Adding strictly correlated electrons to 8 sites of a triangular lattice

A finite lattice model has any number of electrons, at most one per site. Along two unit vectors at 60°, the sites are A (0,0), B (1,0), C (0,1), D (1,1), E (3,0), F (4,0), G (5,0), H (3,1):

  A B   E F G
   C D   H

The screened pair energy 200 exp(−r/3)/r is rounded to w = 143, 65, 51, 31, 25, 17, 13, 9, 8 at squared distances r² = 1, 3, 4, 7, 9, 13, 16, 21, 25. For 0 ≤ x ≤ 1 the mean occupations are ρ = A x, B 0.4, C 0.3, D 0.5, E 0.5, F 0.4, G x, H 0.5. A plan is a mixture of configurations (lists of occupied sites) with these means, and V(x) is the least mean repulsion of any plan.

The pair energies are
    B   C   D  E   F   G   H
A 143 143  65 25  13   8  17
B     143 143 51  25  13  31
C         143 31  17   9  25
D             65  31  17  51
E                143  51 143
F                    143 143
G                         65

Lower bounds. For a potential u on the sites, let c be the least of repulsion minus summed u over the 256 configurations. Averaging over a plan gives V(x) ≥ c + Σ u_i ρ_i(x), a line of slope u_A + u_G. Each u below is optimal at the stated x, and a configuration that attains c is in brackets.
1. At x = 0, u = (78, 168, 142, 186, 194, 160, 68, 178) has c = 109 − 424 = −315 (ADF) and Σuρ = 452.8 + 146x, so V ≥ 137.8 + 146x.
2. At x = 1, u = (285, 324, 294, 266, 270, 316, 221, 258) has c = 601 − 1412 = −811 (ABDFG) and Σuρ = 741.2 + 506x, so V ≥ −69.8 + 506x.
3. Lines 1 and 2 cross at x ≈ 0.58, where u = (173, 204, 185, 152, 220, 203, 105, 211) has c = 372 − 791 = −419 (ABFH) and Σuρ = 509.8 + 278x, so V ≥ 90.8 + 278x.
4. Lines 1 and 3 cross at x ≈ 0.36, where u = (113, 203, 179, 206, 214, 190, 98, 206) has c = 231 − 631 = −400 (ADEG) and Σuρ = 523.9 + 211x, so V ≥ 123.9 + 211x.
5. Lines 2 and 3 cross at x ≈ 0.70, where u = (196, 238, 208, 183, 273, 319, 221, 261) has c = 547 − 1189 = −642 (ABEGH) and Σuρ = 643.7 + 417x, so V ≥ 1.7 + 417x.
6. Lines 1 and 4 cross at x ≈ 0.21, where u = (96, 186, 160, 204, 210, 184, 94, 204) has c = 109 − 484 = −375 (ADF) and Σuρ = 505 + 190x, so V ≥ 130 + 190x.
7. Lines 3 and 4 cross at x ≈ 0.49, where u = (121, 211, 185, 208, 220, 194, 96, 208) has c = 231 − 645 = −414 (ADEG) and Σuρ = 535.5 + 217x, so V ≥ 121.5 + 217x.
8. Lines 3 and 5 cross at x ≈ 0.64, where u = (173, 204, 185, 152, 239, 285, 187, 230) has c = 372 − 892 = −520 (ABFH) and Σuρ = 561.6 + 360x, so V ≥ 41.6 + 360x.
9. Lines 2 and 5 cross at x ≈ 0.80, where u = (282, 324, 294, 269, 273, 319, 221, 261) has c = 601 − 1415 = −814 (ABDFG) and Σuρ = 746.9 + 503x, so V ≥ −67.1 + 503x.
10. Lines 1 and 6 cross at x ≈ 0.18, where u = (80, 170, 144, 188, 194, 168, 78, 188) has c = 109 − 436 = −327 (ADF) and Σuρ = 463.4 + 158x, so V ≥ 136.4 + 158x.
11. Lines 4 and 6 cross at x ≈ 0.29, where u = (98, 188, 162, 206, 214, 188, 96, 206) has c = 231 − 614 = −383 (ADEG) and Σuρ = 512 + 194x, so V ≥ 129 + 194x.
12. Lines 3 and 7 cross at x ≈ 0.50, where u = (171, 204, 185, 154, 220, 201, 103, 211) has c = 231 − 648 = −417 (ADEG) and Σuρ = 510 + 274x, so V ≥ 93 + 274x.
13. Lines 1 and 10 cross at x ≈ 0.12, where u = (78, 168, 142, 186, 194, 168, 76, 186) has c = 109 − 432 = −323 (ADF) and Σuρ = 460 + 154x, so V ≥ 137 + 154x.

Upper bounds. At both ends, and wherever the highest line changes, a plan attains it:
x = 0: 0.3 CEH + 0.2 BDF + 0.2 DF + 0.1 BEH + 0.1 BH + 0.1 DE costs 0.3·199 + 0.2·199 + 0.2·31 + 0.1·225 + 0.1·31 + 0.1·65 = 137.8.
Lines 1 and 13, x = 0.8/8 = 0.1: 0.3 CEH + 0.2 BDF + 0.1 ADF + 0.1 BEH + 0.1 BH + 0.1 DEG + 0.1 DF costs 0.3·199 + 0.2·199 + 0.1·109 + 0.1·225 + 0.1·31 + 0.1·133 + 0.1·31 = 152.4.
Lines 13 and 10, x = 0.6/4 = 0.15: 0.3 CEH + 0.2 BDF + 0.15 ADF + 0.15 DEG + 0.1 BH + 0.05 BEH + 0.05 BFH costs 0.3·199 + 0.2·199 + 0.15·109 + 0.15·133 + 0.1·31 + 0.05·225 + 0.05·199 = 160.1.
Lines 10 and 6, x = 6.4/32 = 0.2: 0.3 CEH + 0.2 ADF + 0.2 BDF + 0.1 BEH + 0.1 BGH + 0.1 DEG costs 0.3·199 + 0.2·109 + 0.2·199 + 0.1·225 + 0.1·109 + 0.1·133 = 168.
Lines 6 and 11, x = 1/4 = 0.25: 0.3 CEH + 0.2 BDF + 0.15 ADF + 0.1 ADGH + 0.1 BEG + 0.05 BEH + 0.05 BFH + 0.05 DEG costs 0.3·199 + 0.2·199 + 0.15·109 + 0.1·223 + 0.1·115 + 0.05·225 + 0.05·199 + 0.05·133 = 177.5.
Lines 11 and 4, x = 5.1/17 = 0.3: 0.3 CEH + 0.2 BDF + 0.1 ADEG + 0.1 ADF + 0.1 ADGH + 0.1 BEG + 0.1 BFH costs 0.3·199 + 0.2·199 + 0.1·231 + 0.1·109 + 0.1·223 + 0.1·115 + 0.1·199 = 187.2.
Lines 4 and 7, x = 2.4/6 = 0.4: 0.3 ADEG + 0.2 BFH + 0.2 CEH + 0.1 ADF + 0.1 BCGH + 0.1 BDF costs 0.3·231 + 0.2·199 + 0.2·199 + 0.1·109 + 0.1·286 + 0.1·199 = 208.3.
Lines 7 and 12, x = 28.5/57 = 0.5: 0.4 ADEG + 0.2 BFH + 0.1 ADF + 0.1 BCFH + 0.1 BCGH + 0.1 CEH costs 0.4·231 + 0.2·199 + 0.1·109 + 0.1·384 + 0.1·286 + 0.1·199 = 230.
Lines 12 and 3, x = 2.2/4 = 0.55: 0.4 ADEG + 0.15 BCFH + 0.15 BFH + 0.1 BCGH + 0.05 ADF + 0.05 ADFH + 0.05 AEH + 0.05 CEG costs 0.4·231 + 0.15·384 + 0.15·199 + 0.1·286 + 0.05·109 + 0.05·320 + 0.05·185 + 0.05·91 = 243.7.
Lines 3 and 8, x = 49.2/82 = 0.6: 0.4 ADEG + 0.1 ABFH + 0.1 ADFH + 0.1 BCFH + 0.1 BCGH + 0.1 BFH + 0.1 CEG costs 0.4·231 + 0.1·372 + 0.1·320 + 0.1·384 + 0.1·286 + 0.1·199 + 0.1·91 = 257.6.
Lines 8 and 5, x = 39.9/57 = 0.7: 0.4 ADEG + 0.2 BCFH + 0.1 ABFH + 0.1 ADFG + 0.1 AEGH + 0.1 BCGH costs 0.4·231 + 0.2·384 + 0.1·372 + 0.1·277 + 0.1·309 + 0.1·286 = 293.6.
Lines 5 and 9, x = 68.8/86 = 0.8: 0.3 ADEG + 0.2 ADFG + 0.1 ABEGH + 0.1 ABFH + 0.1 ACEGH + 0.1 BCFH + 0.1 BCGH costs 0.3·231 + 0.2·277 + 0.1·547 + 0.1·372 + 0.1·517 + 0.1·384 + 0.1·286 = 335.3.
Lines 9 and 2, x = 2.7/3 = 0.9: 0.2 ACEGH + 0.2 ADEG + 0.2 ADFG + 0.1 ABDFG + 0.1 ABEGH + 0.1 ABFH + 0.1 BCGH costs 0.2·517 + 0.2·231 + 0.2·277 + 0.1·601 + 0.1·547 + 0.1·372 + 0.1·286 = 385.6.
x = 1: 0.3 ACEGH + 0.2 ABDFG + 0.2 ADFG + 0.1 ABEGH + 0.1 ABGH + 0.1 ADEG costs 0.3·517 + 0.2·601 + 0.2·277 + 0.1·547 + 0.1·277 + 0.1·231 = 436.2.
Mixing neighbouring plans attains it in between, so V is exact throughout. Its greatest sag below its end-to-end chord is 59.24, and relative to that the largest gap was 49% with 2 lines, 16% with 3, 15% with 4, 5.7% with 5 to 7, 1.2% with 8 or 9, 0.32% with 10 or 11 and 0.23% with 12.

At a kink two potentials are optimal, so their difference stops a combination of counts n from fluctuating:
x | slope | in every optimal plan
0.1 | 146 → 154 | n(FGH) = 1
0.15 | 154 → 158 | n(ABCDGH) = 2
0.2 | 158 → 190 | n(ABCDEFGH) = 3
0.25 | 190 → 194 | 2n(EF) + n(ABCDGH) = 4
0.3 | 194 → 211 | 17n(C) + 15n(AB) + 2n(FG) = 17, and also n(ABC) = 1
0.4 | 211 → 217 | 4n(AB) + 3n(CE) + 2n(F) + n(DH) − n(G) = 7, and also n(ABCEF) = 2
0.5 | 217 → 274 | 50n(A) + 7n(FG) + 3n(H) − 7n(B) − 54n(D) = 3, and also n(AH) = 1
0.55 | 274 → 278 | n(AFG) − n(D) = 1
0.6 | 278 → 360 | 82n(FG) + 19n(EH) = 101
0.7 | 360 → 417 | 34n(BEFG) + 31n(DH) + 23n(AC) = 122, and also n(AC) = 1
0.8 | 417 → 503 | n(ABCD) = 2
0.9 | 503 → 506 | n(A) − n(DEFH) = −1
For any bias b between 417 and 503, V(x) − bx is least at x = 0.8. Of the slope's overall rise of 360, the kinks where the total number is sharp carry 32 at x = 0.2 (three electrons) and 57 at x = 0.7 (four electrons).